The 5gπ level of NaF¹⁹⁺ at R = 0.8 bohr

An electron in ℝ³ has H = −½Δ − 11/r_A − 9/r_B in atomic units, with A and B fixed 0.8 apart. In ξ = (r_A+r_B)/0.8 and η = (r_B−r_A)/0.8, 5gπ has axial angular momentum m = 1, no node in ξ and 3 nodes in η. We enclose the 5gπ eigenvalue E.

Bounds are rounded outwards (lower ones down, upper ones up). Gaps and percentages come from the printed numbers, unless stated otherwise.

At R = 0 the level is the 5g state of charge 20, at −8. 2pπ, 3dπ, 4fπ and 5gπ never cross, so at large R they end at −121/8 (n = 2 on A), −81/8 (n = 2 on B), −121/18 (n = 3 on A) and −9/2 (n = 3 on B), 5gπ with parabolic numbers n₁ = 0, n₂ = 1. The united-atom series −8 − (136/175)R² estimates −8.497, without proof.

With E = −(25/8)p², 2r_Ar_B(H−E) splits into
X = −∂(ξ²−1)∂ + 1/(ξ²−1) + p²(ξ²−1) − 16ξ on ξ > 1 and Y = −∂(1−η²)∂ + 1/(1−η²) + p²(1−η²) − 1.6η on |η| < 1.
Let α be X's lowest eigenvalue, and β Y's fourth. Both grow with p, and they cancel at the p of 5gπ. So any p and λ with α ≥ λ ≥ −β prove E ≥ −(25/8)p², and the reverse inequalities prove the reverse.

For a lower bound take p = 1.66 and λ = −21.4, and put ν = 16/2p = 400/83 and x = 3.32(ξ−1). Expand in Laguerre functions, f = √x e^(−x/2) Σ cₖLₖ⁽¹⁾(x), whose squared norms go as the binomials C(k+1,1). X is the diagonal 6.64(k+1) − ν(ν−1) − 16, plus D†D with D = x d/dx + x/2 − 317/83, minus 1.66/(x+6.64). D†D is a sum of squares that link neighbouring k. The last term is −1/4 plus more squares, since f²x/(x+6.64) is the minimum of (f−d)² + xd²/6.64 over a second series d with coefficients dₖ. Dropping the squares that reach k ≥ 3 can only lower X + 21.4. It leaves a diagonal tail ≥ 13.3 and this form, exact in the proof and rounded here:
−6.616c₀² + 0.04769c₁² + 19.99c₂² + (3.319c₀ + 2c₁)² + 2(2.319c₁ + 3c₂)² + 0.25(c₀ − d₀)² + 0.5(c₁ − d₁)² + 0.75(c₂ − d₂)² + 0.07530(d₀ − d₁)² + 0.2259(d₁ − d₂)².
Gaussian elimination, here and below on the exact form, gives the pivots 0.325 (d₀), 4.46 (c₀), 0.783 (d₁), 5.20 (c₁), 0.908 (d₂), 1.33 (c₂). Each negative one counts an eigenvalue under λ, and with no negative pivot, α ≥ −21.4.

On series Σ (2l+1)uₗPₗ⁽¹⁾(η) of associated Legendre functions, Y − 21.4 has the form Σ C(l+1,2)[(2l+1)(l²+l−23)uₗ² + 1.6(l+2)(uₗ−uₗ₊₁)² + 2.7556(l+2)(l+3)(uₗ−uₗ₊₂)²/(2l+3)]. Dropping the squares that reach l ≥ 8 leaves a tail ≥ 49 and this symmetric 7×7 band matrix:
l | diagonal | to l+1 | to l+2 | pivot
1 | −51.59 | −4.8 | −6.613 | −51.6
2 | −207.4 | −19.2 | −23.62 | −207
3 | −333.1 | −48 | −55.11 | −331
4 | 2.833 | −96 | −105.2 | 11.9
5 | 1652 | −168 | −178.1 | 1005
6 | 5729 | −268.8 | – | 3902
7 | 14307 | – | – | 14226
With 3 negative pivots, β ≥ 21.4 and E ≥ −(25/8)(1.66)² ≥ −8.62.

For an upper bound keep every square, but set the coefficients with k ≥ 3 or l ≥ 8 to zero, which can only raise α and β. At p = 1.645, λ = −21.5 and ν = 1600/329, X + 21.5 gives
−6.958c₀² − 0.7554c₁² + 18.61c₂² + (3.363c₀ + 2c₁)² + 2(2.363c₁ + 3c₂)² + 3(1.363c₂)² + 0.25(c₀ − d₀)² + 0.5(c₁ − d₁)² + 0.75(c₂ − d₂)² + 0.07599(d₀ − d₁)² + 0.2280(d₁ − d₂)² + 0.4559d₂²,
which is about −0.31 at (d₀, c₀, d₁, c₁, d₂, c₂) = (2, 4, −1, −3, 0, 1), so α < −21.5. Y − 21.5 gives Σ C(l+1,2)[(2l+1)(l²+l−23.1)uₗ² + 1.6(l+2)(uₗ−uₗ₊₁)² + 2.706025(l+2)(l+3)(uₗ−uₗ₊₂)²/(2l+3)]:
l | diagonal | to l+1 | to l+2 | pivot
1 | −52.01 | −4.8 | −6.494 | −52.0
2 | −209.3 | −19.2 | −23.19 | −209
3 | −338.4 | −48 | −54.12 | −336
4 | −8.485 | −96 | −103.3 | 0.372
5 | 1631 | −168 | −174.9 | −19436
6 | 5973 | −268.8 | – | 8818
7 | 15066 | – | – | 15067
With 4 negative pivots, β < 21.5 and E < −8.45.

Keeping N Laguerre and L Legendre terms, and tuning p, gives these bounds on E. The spreads are the distances between the two bounds on α, and on β, at the true p.
N | L | α spread | β spread | lower | upper | gap/(−E) | time
0 | 0 | – | – | −14.0 | none | – | 7 ms
2 | 5 | 3 | 1 | −9.70 | −8.01 | 20% | 10 ms
3 | 7 | 0.1 | 0.001 | −8.573 | −8.511 | 0.73% | 10 ms
4 | 7 | 0.0003 | 0.001 | −8.53888 | −8.53825 | 0.0074% | 10 ms
5 | 9 | 2×10⁻⁶ | 2×10⁻⁷ | −8.53832694 | −8.53832614 | 9.4×10⁻⁶% | 10 ms
The first row, with no squares, solves 4p + 8/p − 64/p² = −2.15. With long cuts but one whole group of squares omitted, the bound is −11.4 without D†D (34% too low), −9.30 without 1.6(1−η) (8.9% too low), −9.26 without p²(1−η²) (8.5% too low) and −8.584 without the differences of the dₖ (0.53% too low). The estimate −8.497 was 0.48% too high.

Uncertified, the eigenfunctions of X and Y for 5gπ have ⟨ξ⟩ = 2.659, ⟨ξ²⟩ = 7.777, ⟨η⟩ = −0.017 and ⟨η²⟩ = 0.474. So ⟨1/r_A⟩ = (5/2)(2.659 − 0.017)/(7.777 − 0.474) = 0.904, ⟨1/r_B⟩ = (5/2)(2.659 + 0.017)/(7.777 − 0.474) = 0.916. Their unrounded values give ⟨−½Δ⟩ = 9.65 and, by the virial theorem, dE/dR = −1.4.

Going through the components of 5g, cuts that reach a gap of 0.01% before rounding give:
level | ξ, η nodes | p | N | L | E
5gσ | 0, 4 | 1.7 | 5 | 8 | [−8.7291, −8.7285]
5gπ | 0, 3 | 1.7 | 4 | 7 | [−8.5389, −8.5382]
5gδ | 0, 2 | 1.6 | 4 | 6 | [−8.1793, −8.1789]
5gφ | 0, 1 | 1.6 | 4 | 5 | [−7.7765, −7.7762]
5gγ | 0, 0 | 1.5 | 3 | 4 | [−7.3789, −7.3786]
This proves 5gσ < 5gπ < 5gδ < 5gφ < 5gγ.